Consistent marginals for the spin-(½, ½, 1, 1) Heisenberg polyacene strip

Each cell n ∈ ℤ has spins aₙ, bₙ, cₙ and dₙ of lengths ½, ½, 1 and 1 (ħ = 1), and

H = Σₙ [aₙ·cₙ + bₙ·dₙ + cₙ·aₙ₊₁ + dₙ·bₙ₊₁ + 0.5 aₙ·bₙ].

Bound the ground-state energy per cell, e, by requiring a cluster's density matrix to look translation invariant.

Gaps and percentages come from the printed, rounded numbers.

On the consecutive sites b₁, c₁, d₁, a₂, b₂, c₂, d₂ (written b₁…d₂), sharing each term equally among its copies gives

K = a₂·c₂ + (1/2) (b₁·d₁ + b₂·d₂ + a₂·b₂) + c₁·a₂ + d₁·b₂,

whose translates add up to H. The lowest sectors of K begin at −3.1885 for total spin ½ (30 multiplets), −3.161 for 3/2 (42) and −3.111 for 5/2 (34). So e ≥ −3.189 (bounds are verified and rounded outwards). Averaged over translations, the true state has the same reduced density matrix (marginal) on b₁c₁d₁ and b₂c₂d₂, and minimizing ⟨K⟩ under that condition raises the bound to −3.077. To see what matters, each row below requires one more operator to have the same mean on all its copies in the cluster. Each was picked for its gain and simplicity, from up to 13 tried at that step.

operator | copies' means in the previous optimal density matrix | e ≥ | part of the full gain so far
bₙ·dₙ | −0.96, −0.53 | −3.079 | 98%

The multipliers of these conditions add terms that cancel between translates. Rounded, they give the certificate

K′ = a₂·c₂ + 0.05 b₁·d₁ + 0.95 b₂·d₂ + c₁·a₂ + d₁·b₂ + 0.5 a₂·b₂.

The lowest sectors of K′ begin at −3.0785 for total spin ½, −3.047 for 3/2 and −2.992 for 5/2. So e ≥ −3.079. The full −3.077 uses all the conditions, in a separate certificate.

Matrix-product states of bond dimension χ give e ≤ −2.541 (χ = 2), −2.957 (χ = 4), −2.966 (χ = 8), −2.972 (χ = 16) and −2.973 (χ = 32). The best product state found has −2.125, so the correlation energy is about 0.848. The table's three lower bounds impose no condition, equal means for the terms of H, and equal marginals. The gap from the third to −2.973 is given relative to the correlation energy.

best cluster tried of each length | states | no condition | terms of H | marginals | gap | time
c₁…d₂ | 324 | −3.088 | −3.088 | −3.088 | 14% | 0.2 s
b₁…d₂ | 648 | −3.189 | −3.079 | −3.077 | 12% | 0.3 s
a₁…d₂ | 1296 | −3.298 | −3.077 | −3.077 | 12% | 0.5 s
c₁…c₃ | 3888 | −3.158 | −3.051 | −3.044 | 8.4% | 2 s
a₁…b₃ | 5184 | −3.429 | −3.066 | −3.061 | 10% | 3 s

Hence −3.044 ≤ e ≤ −2.973. The lower bound comes from the marginals on c₁…c₃, by a separate certificate that is not printed. On a₁…b₃, operators outside H close 5% of the gap left at −3.066.

uncertified mean | optimum on 7 spins | on 10 | trial state
aₙ·cₙ | −0.748 | −0.745 | −0.722
bₙ·dₙ | −0.744 | −0.745 | −0.722
cₙ·aₙ₊₁ | −0.745 | −0.745 | −0.722
dₙ·bₙ₊₁ | −0.748 | −0.745 | −0.722
aₙ·bₙ | −0.182 | −0.162 | −0.169

The optimum has entropy 1.07 bits on b₁…d₂ but 2.54 on b₁c₁d₁, a drop that no translation-invariant state can have. On a₁…b₃ the drop is 2.5 bits.

With coefficient g on O = aₙ·bₙ, equal marginals within a₁…b₃ and freshly optimized trial states with χ ≤ 16 give:

g | e ≥ | e ≤ | product state | gap | ⟨O⟩ at the optimum | in the trial state
0.25 | −3.026 | −2.935 | −2.062 | 10% | −0.122 | −0.130
0.5 | −3.061 | −2.972 | −2.125 | 11% | −0.162 | −0.167
0.75 | −3.107 | −3.018 | −2.187 | 11% | −0.199 | −0.201
1 | −3.161 | −3.072 | −2.250 | 11% | −0.234 | −0.234
1.5 | −3.294 | −3.205 | −2.375 | 11% | −0.298 | −0.297